The spectral gap from a supersymmetric partner

(a) On the line let W = (3/2) tanh³x − tanh²x + tanh x and H₋ = −d²/dx² + W² − W′. Its gap Δ is the slowest relaxation rate of the diffusion dX = −2W(X)dt + √2·dB. Bound Δ.
(b) As in (a), with W = 2 tanh³x − tanh²x + tanh x.

Bounds are rounded outwards (lower ones down, upper ones up). Percentages come from the rounded numbers as printed.

(a) With Q = d/dx + W, H₋ = Q†Q annihilates the normalizable exp(−∫W). QQ† has the same spectrum without that zero, so Δ is the lowest level of H = QQ† = −d²/dx² + V, with V = W² + W′. Put t = tanh x ∈ (−1, 1), so that t′ = 1 − t² and V = 9t⁶/4 − 3t⁵ − t⁴/2 + 9t²/2 − 2t + 1, which tends to 49/4 on the left and 9/4 on the right.

The Bakry–Émery bound Δ ≥ inf 2W′ says nothing, as 2W′ = −9t⁴ + 4t³ + 7t² − 4t + 2 gets down to 0.

For real w(x), integrating ‖ψ′ + wψ‖² by parts gives H = A†A + U, with A = d/dx + w and U = V + w′ − w². As A†A ≥ 0, Δ ≥ inf U, and a number lies under U if the difference can be written with no negative term.

With w = at, U = 9t⁶/4 − 3t⁵ − t⁴/2 + (−a² − a + 9/2)t² − 2t + a + 1, and inf U is largest near a = 0.867. For w = 3t/4,
  w′ = 3/4 − 3t²/4 and w² = 9t²/16
  U = 9t⁶/4 − 3t⁵ − t⁴/2 + 51t²/16 − 2t + 7/4
  U − 17/12 = 9t⁶/4 − 3t⁵ − t⁴/2 + 51t²/16 − 2t + 1/3 = (t − 1/3)²[(1 − t)²[(9/4)(t + 2/3)² + 1] + 3/7] + (289/1008)(t − 8/17)² ≥ 0
so Δ ≥ 17/12 > 1.416.

With w = bt + a, U = 9t⁶/4 − 3t⁵ − t⁴/2 + (−b² − b + 9/2)t² − (2ab + 2)t − a² + b + 1, and inf U is largest near a = −0.664 and b = 1.30. For w = 27t/20 − 7/10,
  w′ = 27/20 − 27t²/20 and w² = 729t²/400 − 189t/100 + 49/100
  U = 9t⁶/4 − 3t⁵ − t⁴/2 + 531t²/400 − 11t/100 + 93/50
  U − 91/50 = (121/1600)(t − 8/11)² + t²(1 − t)[(9/4)(1 − t)(t + 1/3)² + 1] + 3t²/1600 ≥ 0
so Δ ≥ 91/50 = 1.82.

No orthogonality is needed for an upper bound on the partner. Take ψ = φ = e^(5x/6) (sech x)^(3/2), so that ψ′/φ = 5/6 − 3t/2. Averaging over the normalized φ², (n + 3)⟨tⁿ⁺¹⟩ = n⟨tⁿ⁻¹⟩ + (5/3)⟨tⁿ⟩, so ⟨t⟩ = 5/9, ⟨t²⟩ = 13/27, ⟨t⁴⟩ = 253/729, ⟨t⁵⟩ = 659/2187 and ⟨t⁶⟩ = 1835/6561. Then
  kinetic = ⟨9t²/4 − 5t/2 + 25/36⟩ = 13/12 − 25/18 + 25/36 = 7/18
  potential = ⟨9t⁶/4 − 3t⁵ − t⁴/2 + 9t²/2 − 2t + 1⟩ = 1835/2916 − 659/729 − 253/1458 + 13/6 − 10/9 + 1 = 4687/2916
and Δ ≤ 7/18 + 4687/2916 = 5821/2916 < 1.997.

So 1.820 ≤ Δ ≤ 1.997, a gap of 8.9% of Δ itself. Numerically (uncertified) Δ ≈ 1.9874. On the same scale the lower bounds 1.416 and 1.820 miss it by 29% and 8.4%, and the upper by 0.48%.

(b) Put t = tanh x ∈ (−1, 1), so that t′ = 1 − t² and V = 4t⁶ − 4t⁵ − t⁴ + 6t² − 2t + 1, which tends to 16 on the left and 4 on the right.

The Bakry–Émery bound Δ ≥ inf 2W′ says nothing, as 2W′ = −12t⁴ + 4t³ + 10t² − 4t + 2 gets down to 0.

With w = at, U = 4t⁶ − 4t⁵ − t⁴ + (−a² − a + 6)t² − 2t + a + 1, and inf U is largest near a = 1.31. For w = 4t/3,
  w′ = 4/3 − 4t²/3 and w² = 16t²/9
  U = 4t⁶ − 4t⁵ − t⁴ + 26t²/9 − 2t + 7/3
  U − 15/8 = 4t⁶ − 4t⁵ − t⁴ + 26t²/9 − 2t + 11/24 = (t − 3/4)²[(t − 1/3)²[4(t + 7/12)² + 19/18] + (883/1728 − 11t/27)] + (5t/384 + 61/3072) ≥ 0
so Δ ≥ 15/8 = 1.875.

With w = bt + a, U = 4t⁶ − 4t⁵ − t⁴ + (−b² − b + 6)t² − (2ab + 2)t − a² + b + 1, and inf U is largest near a = −0.574 and b = 1.78. For w = 7t/4 − 9/16,
  w′ = 7/4 − 7t²/4 and w² = 49t²/16 − 63t/32 + 81/256
  U = 4t⁶ − 4t⁵ − t⁴ + 19t²/16 − t/32 + 623/256
  U − 243/100 = (25/368)(t − 23/100)² + 4t²(t² − t/2 − 1/3)² + (2/3)t²(t − 1)² + 7t²/828 ≥ 0
so Δ ≥ 243/100 = 2.43.

Take ψ = φ = e^(3x/4) sech²x, so that ψ′/φ = 3/4 − 2t. Averaging over the normalized φ², (n + 4)⟨tⁿ⁺¹⟩ = n⟨tⁿ⁻¹⟩ + (3/2)⟨tⁿ⟩, so ⟨t⟩ = 3/8, ⟨t²⟩ = 5/16, ⟨t⁴⟩ = 159/896, ⟨t⁵⟩ = 1933/14336 and ⟨t⁶⟩ = 3471/28672. Then
  kinetic = ⟨4t² − 3t + 9/16⟩ = 5/4 − 9/8 + 9/16 = 11/16
  potential = ⟨4t⁶ − 4t⁵ − t⁴ + 6t² − 2t + 1⟩ = 3471/7168 − 1933/3584 − 159/896 + 15/8 − 3/4 + 1 = 13565/7168
and Δ ≤ 11/16 + 13565/7168 = 18493/7168 < 2.580.

So 2.430 ≤ Δ ≤ 2.580, a gap of 5.8% of Δ itself. Numerically (uncertified) Δ ≈ 2.5736. On the same scale the lower bounds 1.875 and 2.430 miss it by 27% and 5.6%, and the upper by 0.25%.